Replacing the long-range repulsion in an acyclic C₁₂H₁₄ non-Kekulé diradical by a short-range lower bound

The molecule is C₁₂H₁₄, with the SMILES [CH2]C(=CC(=C)C=C)C=C([CH2])C=C. Its 12 carbons, numbered in that order, have one π orbital each, and the 11 bonds are 1–2–3–4–5, 6–7, 8–9–10, 11–12, 2–8, 4–6 and 9–11. The Hamiltonian is H = −t Σ hᵢⱼ + U Σ nᵢ↑nᵢ↓ + Σ Vᵢⱼ(nᵢ − 1)(nⱼ − 1), where hᵢⱼ = Σσ (c†ᵢσ cⱼσ + h.c.) hops along a bond. Here t = 2.4 eV and U = 11.26 eV. The geometry is idealized as flat, with bonds of 1.4 Å and 120° angles; 8–2–3–4, 3–2–8–9, 2–3–4–6, 3–4–6–7, 2–8–9–11 and 8–9–11–12 are trans. The last sum has each pair of atoms once. At r Å apart, Vᵢⱼ is Ohno's form U/√(1 + (Ur/14.4)²) rounded to 0.01 eV, which at the shortest distances gives 7.59 eV at 1.40 Å, 5.25 eV at 2.425 Å and 4.68 eV at 2.80 Å.

E₀ is the lowest energy of this finite Pariser–Parr–Pople model with 12 π electrons. How much of the repulsion can a short-range model keep, while staying below it as an operator?

Bounds are rounded outwards (lower ones down, upper ones up), and the uniform repulsion W is rounded down. Errors come from the printed numbers.

Up to one-body terms the repulsion is ½Σᵢⱼ Vᵢⱼnᵢnⱼ, with Vᵢᵢ = U. Some of its rows are:
atom 1: 11.26, 7.59, 5.25, 4.68, 5.25, 3.28, 2.77, 5.25, 4.68, 5.25, 3.28, 2.77
atom 2: 7.59, 11.26, 7.59, 5.25, 4.68, 3.67, 2.87, 7.59, 5.25, 4.68, 3.67, 2.87
atom 3: 5.25, 7.59, 11.26, 7.59, 5.25, 5.25, 3.67, 5.25, 3.67, 3.28, 2.87, 2.31
atom 4: 4.68, 5.25, 7.59, 11.26, 7.59, 7.59, 5.25, 3.67, 2.87, 2.77, 2.31, 1.95
atom 5: 5.25, 4.68, 5.25, 7.59, 11.26, 5.25, 4.68, 3.28, 2.77, 2.87, 2.20, 1.92
atom 6: 3.28, 3.67, 5.25, 7.59, 5.25, 11.26, 7.59, 2.87, 2.31, 2.20, 1.95, 1.67

Put xᵢ = nᵢ − 1, so that Σxᵢ = 0; all eigenvalues below are on such neutral vectors. If V − W is positive semidefinite on them, dropping ½x·(V − W)x can only lower the energy. This is Onsager's argument, and it leaves the repulsion W and a one-body potential. The simpler model's ground state, tried in the full H, also gives an upper bound. A uniform on-site W can be as large as V's least eigenvalue, 1.936 eV, whose charge pattern is (0.18, −0.53, 0.37, −0.39, 0.13, 0.17, −0.10, 0.37, −0.39, 0.13, 0.17, −0.10). With W = 1.93 eV, the dropped term's mean in H's numerical ground state is spread over V's eigenvectors as follows.

eigenvalue v | ⟨x²⟩ along it | ½(v − 1.93)⟨x²⟩
1.936 | 0.6493 | 0.002
2.041 | 0.6373 | 0.035
2.348 | 0.5915 | 0.124
3.462 | 0.5268 | 0.404
3.778 | 0.4903 | 0.453
5.312 | 0.3348 | 0.566
6.060 | 0.1996 | 0.412
7.465 | 0.2640 | 0.731
7.998 | 0.1240 | 0.376
13.400 | 0.0718 | 0.412
23.077 | 0.0284 | 0.300

A small semidefinite program then chooses, for each of three ranges, a W that is positive semidefinite on neutral vectors and makes that mean nearly least, and V − W ⪰ 0 is checked exactly after rounding. The table has one entry of each symmetry class where some W isn't 0.

atom or pair | V | W on-site | W up to one bond | W up to two bonds
1 | 11.26 | 3.85 | 3.55 | 5.27
2 | 11.26 | 0.51 | 4.27 | 5.84
3 | 11.26 | 3.80 | 3.44 | 5.98
4 | 11.26 | 0.51 | 3.79 | 4.69
5 | 11.26 | 3.50 | 5.10 | 3.91
6 | 11.26 | 2.22 | 5.00 | 6.77
7 | 11.26 | 3.83 | 6.09 | 7.95
1–2 | 7.59 | 0 | 1.36 | 2.66
2–3 | 7.59 | 0 | 1.23 | 2.67
3–4 | 7.59 | 0 | 0.93 | 2.02
4–5 | 7.59 | 0 | 1.36 | 0.92
4–6 | 7.59 | 0 | 1.25 | 2.29
6–7 | 7.59 | 0 | 2.25 | 3.81
1–3 | 5.25 | 0 | 0 | 0.89
2–4 | 5.25 | 0 | 0 | 0.42
3–5 | 5.25 | 0 | 0 | −0.24
3–6 | 5.25 | 0 | 0 | 0.83
3–8 | 5.25 | 0 | 0 | 1.11
4–7 | 5.25 | 0 | 0 | 0.71
5–6 | 5.25 | 0 | 0 | −0.03

Each interacting model's energy is certified by Barta's inequality in Lieb's cone of spin-reflection-positive states, in about 5.3 s. The best determinant found, with Sᶻ = 1, gives −21.818 eV, which is 1.428 eV above the last row's upper bound. Errors are measured from that bound, as shares of this correlation energy.

W | largest eigenvalue of V − W | dropped term's mean in H's state | Σ⟨nᵢ↑nᵢ↓⟩ in the simpler model | E₀ ≥ | E₀ ≤ | lower bound's error
none (Hartree) | 23.08 | 7.595 | degenerate | −32.762 | – | 666%
uniform on-site | 21.15 | 3.815 | 2.39 | −27.758 | −22.355 | 316%
on-site | 20.69 | 2.777 | 2.21 | −26.445 | −22.713 | 224%
up to one bond | 15.70 | 1.526 | 2.12 | −24.923 | −23.068 | 117%
up to two bonds | 13.23 | 0.729 | 2.04 | −24.025 | −23.188 | 55%
all of V | 0.00 | 0.000 | 1.96 | −23.247 | −23.246 | –

Cutting V off in the fluctuations x, while keeping the one-body potential, isn't safe. Taking U alone or U and the bonds' Vᵢⱼ as W leaves least eigenvalues of −9.32 and −12.06 eV in V − W, and gives energies of about −13.358 and −24.987 eV, the first of which is above E₀.